Entropy of a five-state model with exclusions on the square lattice

Each site of the infinite square lattice is in one of the states a, b, c, d, e. Nearest neighbours must form one of the pairs aa, ab, ac, ad, bb, bc, de, in either order. All allowed configurations have weight 1. Bound κ = lim Z^(1/N), where Z sums these weights on a rectangle of N sites with free boundaries. The entropy per site is ln κ.

Bounds are rounded outwards (lower ones down, upper ones up), and the gaps between them come from the printed numbers.

Let λₙ and μₙ be the growth factors of Z per row on an open strip and on a cylinder, with rows of n sites. Building Z column by column instead uses a matrix S that is symmetric, because the weights are mirror symmetric. Rayleigh's principle for S, with half of a strip as trial vector, gives κ^(n−m) ≥ λₙ/λₘ for odd m < n, and tr Sⁿ gives κⁿ ≤ μₙ for even n (Calkin–Wilf).

Each growth factor is the top eigenvalue of a transfer matrix T. Rows equivalent under spatial symmetry form one class. Entry (i, j) sums the weights of all rows of class j that can follow one of class i. Rows that are forbidden, or that nothing can follow, are left out.

Strip of 1, on a, b, c, d, e: T = [1 1 1 1 0; 1 1 1 0 0; 1 1 0 0 0; 1 0 0 0 1; 0 0 0 1 0] has the characteristic factor x⁴ − 2x³ − 4x² + 3x + 3, so λ₁ ≈ 2.8996.
Strip of 2, on aa, ab, ac, ad, bb, bc, de: T = [1 2 2 2 1 2 0; 1 2 2 1 1 2 0; 1 2 1 1 1 1 0; 1 1 1 1 0 0 1; 1 2 2 0 1 2 0; 1 2 1 0 1 1 0; 0 0 0 1 0 0 1] has the characteristic factor x⁵ − 8x⁴ + 27x² + 5x − 12, so λ₂ ≈ 7.5137. Closing it changes nothing, so μ₂ = λ₂.
Cylinder of 3, on aaa, aab, aac, aad, abb, abc, bbb, bbc: T = [1 3 3 3 3 6 1 3; 1 3 3 2 3 6 1 3; 1 3 2 2 3 4 1 2; 1 2 2 2 1 2 0 0; 1 3 3 1 3 6 1 3; 1 3 2 1 3 4 1 2; 1 3 3 0 3 6 1 3; 1 3 2 0 3 4 1 2] maps (46, 45, 37, 20, 44, 36, 43, 35) to (848, 828, 684, 366, 808, 664, 788, 644), so 366/20 ≤ μ₃ ≤ 684/37. Numerically, μ₃ ≈ 18.409.

Each eigenvalue lies between a Rayleigh quotient and the largest ratio (Tv)ᵢ/vᵢ of a positive vector (Collatz–Wielandt), and what follows uses those enclosures unrounded, or the exact values. The table takes the best m, and gives the least gap so far in ln κ over the entropy, Δ ≈ 0.975 per site. The time at n = 5 includes finding μ₅.
n | m | κ ≥ | κ ≤ | gap/Δ | time
2 | 1 | 2.5912 | 2.7412 | 5.8% | <0.01 s
3 | 1 | 2.6200 | – | 4.6% | <0.01 s
4 | 3 | 2.6497 | 2.6531 | 0.13% | 0.01 s
5 | 3 | 2.6501 | – | 0.12% | 0.06 s
6 | 5 | 2.65059 | 2.65075 | 0.0062% | 0.4 s
7 | 5 | 2.65060 | – | 0.0058% | 0.5 s
8 | 7 | 2.6506163 | 2.6506259 | 0.00037% | 14 s

Parity matters here: μ₃^(1/3) = 2.640 is below κ.

Altogether 0.9747921 ≤ ln κ ≤ 0.9747959. With activities exp(∓0.005) for state a, μ₈ gives κ ≤ 2.6448677 and κ ≤ 2.6564131. By convexity, with κ ≥ 2.6506163, its share ρ of the sites obeys 0.4342 ≤ ρ ≤ 0.4370.